The order of the low levels of LiHeH₂⁵⁺ (line, R = 2.5 bohr)

Two electrons move in the continuum around fixed nuclei: H(1), Li, He and H(2) lie on a line in that order, with spacing R, where R = 2.5. In atomic units Ĥ = h₁ + h₂ + 1/r₁₂, with h = −∇²/2 − 1/r_H(1) − 3/r_Li − 2/r_He − 1/r_H(2). Energies omit the nuclear repulsion, 2/2.5 + 3/2.5 + 6/2.5 + 2/5 + 3/5 + 1/7.5 ≈ 5.533. The point group is C∞v, of whose rotations about the z axis only multiples of 45° are used to sort the states. Levels are numbered 1¹Σ⁺, 2¹Σ⁺, … in each sector. How much of their order can be proved?

Bounds are rounded outwards (lower ones down, upper ones up). Gaps come from the printed numbers.

The states of h below −1.21 are counted by the eigenvalues above 1 of its Birman–Schwinger kernel. Expanding that in 2024 Sturmians, with a bound on the rest, shows that eigenvalue number 24 is at most 0.982, so there are only 23: 9×σ + 5×π + 2×δ. Gaussian orbitals |i⟩ approximate those, and 5×σ + 2×π more allow for correlation. Bounds on their residuals prove h ≥ Σ eᵢ|i⟩⟨i| − 1.21(1 − P), where P projects on all 32. These are the main ones used below, with their radius about the centre of charge, their mean inverse distance from each kind of centre (which shows where they sit) and their e:

orbital | √⟨r²⟩ | ⟨1/r_H(1)⟩ | ⟨1/r_Li⟩ | ⟨1/r_He⟩ | ⟨1/r_H(2)⟩ | e
1σ | 1.21 | 0.40 | 3.00 | 0.40 | 0.20 | −5.907
2σ | 1.58 | 0.21 | 0.43 | 1.97 | 0.39 | −3.822
3σ | 2.03 | 0.47 | 0.76 | 0.59 | 0.25 | −2.571
1π | 1.85 | 0.33 | 0.77 | 0.43 | 0.21 | −2.449
4σ | 2.5 | 0.59 | 0.77 | 0.40 | 0.21 | −2.437
5σ | 3.4 | 0.18 | 0.28 | 0.58 | 0.88 | −2.074
2π | 2.4 | 0.26 | 0.46 | 0.59 | 0.31 | −1.949

Without repulsion a configuration has its bare energy, the sum of its e. A state with an electron outside P is only known to lie above −5.907 − 1.21 = −7.117, a ceiling on every bound from these orbitals. Bazley's projection restores part of the repulsion: by Cauchy–Schwarz, 1/r₁₂ is at least the operator that is (Q r₁₂ Q)⁻¹ on a set Q of configurations and 0 elsewhere, so that replacement lowers every level. Here Q holds all 1024 products, and the true Ĥ in the same space gives upper bounds (33 s). Each gap is relative to the level's distance below the one-electron ion at −5.902.

level | leading configuration (uncertified) | its bare energy | lower | upper | gap
1¹Σ⁺ | (1σ)² 96% | −5.907 − 5.907 = −11.814 | −10.246 | −10.076 | 4.1%
1³Σ⁺ | 1σ 2σ over 99% | −5.907 − 3.822 = −9.729 | −9.315 | −9.303 | 0.35%
2¹Σ⁺ | 1σ 2σ 98% | −5.907 − 3.822 = −9.729 | −9.307 | −9.291 | 0.47%
2³Σ⁺ | 1σ 3σ 80% | −5.907 − 2.571 = −8.478 | −7.890 | −7.872 | 0.91%
3¹Σ⁺ | 1σ 3σ 67% | −5.907 − 2.571 = −8.478 | −7.858 | −7.831 | 1.4%
3³Σ⁺ | 1σ 4σ 84% | −5.907 − 2.437 = −8.344 | −7.825 | −7.808 | 0.89%
4¹Σ⁺ | 1σ 4σ 53% | −5.907 − 2.437 = −8.344 | −7.782 | −7.753 | 1.6%
1³Π | 1σ 1π 86% | −5.907 − 2.449 = −8.356 | −7.752 | −7.733 | 1.0%
1¹Π | 1σ 1π 77% | −5.907 − 2.449 = −8.356 | −7.723 | −7.696 | 1.5%
4³Σ⁺ | 1σ 5σ 75% | −5.907 − 2.074 = −7.981 | −7.688 | −7.673 | 0.85%
5¹Σ⁺ | 1σ 5σ 40% | −5.907 − 2.074 = −7.981 | −7.649 | −7.606 | 2.5%
2³Π | 1σ 2π 83% | −5.907 − 1.949 = −7.856 | −7.431 | −7.409 | 1.5%
2¹Π | 1σ 2π 73% | −5.907 − 1.949 = −7.856 | −7.409 | −7.377 | 2.2%

The same calculation puts every other level at −7.305 or above, so exactly 5·1 + 2·2 + 4·3 + 2·6 = 33 states lie lower, counting each level's spin and spatial degeneracy. The proved order is 1¹Σ⁺ < {1³Σ⁺, 2¹Σ⁺} < 2³Σ⁺ < 3¹Σ⁺ < 3³Σ⁺ < 4¹Σ⁺ < 1³Π < 1¹Π < 4³Σ⁺ < 5¹Σ⁺ < {2³Π, 2¹Π}, with overlapping enclosures in braces.

Separate Temple–Lehmann bounds with correlated Gaussians narrow 1¹Σ⁺ to [−10.0895425, −10.0895297], 1³Σ⁺ to [−9.3040993, −9.3040811], 2¹Σ⁺ to [−9.292384, −9.292294] and 1³Π to [−7.73730, −7.73600]. That sharpens the order to 1¹Σ⁺ < 1³Σ⁺ < 2¹Σ⁺ < 2³Σ⁺ < 3¹Σ⁺ < 3³Σ⁺ < 4¹Σ⁺ < 1³Π < 1¹Π < 4³Σ⁺ < 5¹Σ⁺ < {2³Π, 2¹Π}.

Where one configuration makes up at least half of both a triplet and a singlet of the same symmetry, the best of these enclosures test Hund's rule. The means are those of the pure configuration in each spin:

configuration | levels | ⟨r₁₂⟩ | ⟨1/r₁₂⟩ | singlet − triplet | lower level
1σ 2σ | 1³Σ⁺, 2¹Σ⁺ | 2.53, 2.52 | 0.424, 0.436 | [0.0116971, 0.0118053] | triplet
1σ 3σ | 2³Σ⁺, 3¹Σ⁺ | 1.85, 1.76 | 0.673, 0.785 | [0.014, 0.059] | triplet
1σ 4σ | 3³Σ⁺, 4¹Σ⁺ | 2.05, 2.02 | 0.576, 0.712 | [0.026, 0.072] | triplet
1σ 1π | 1³Π, 1¹Π | 1.74, 1.65 | 0.693, 0.801 | [0.01300, 0.04130] | triplet
1σ 2π | 2³Π, 2¹Π | 2.75, 2.73 | 0.437, 0.462 | [0.000, 0.054] | undecided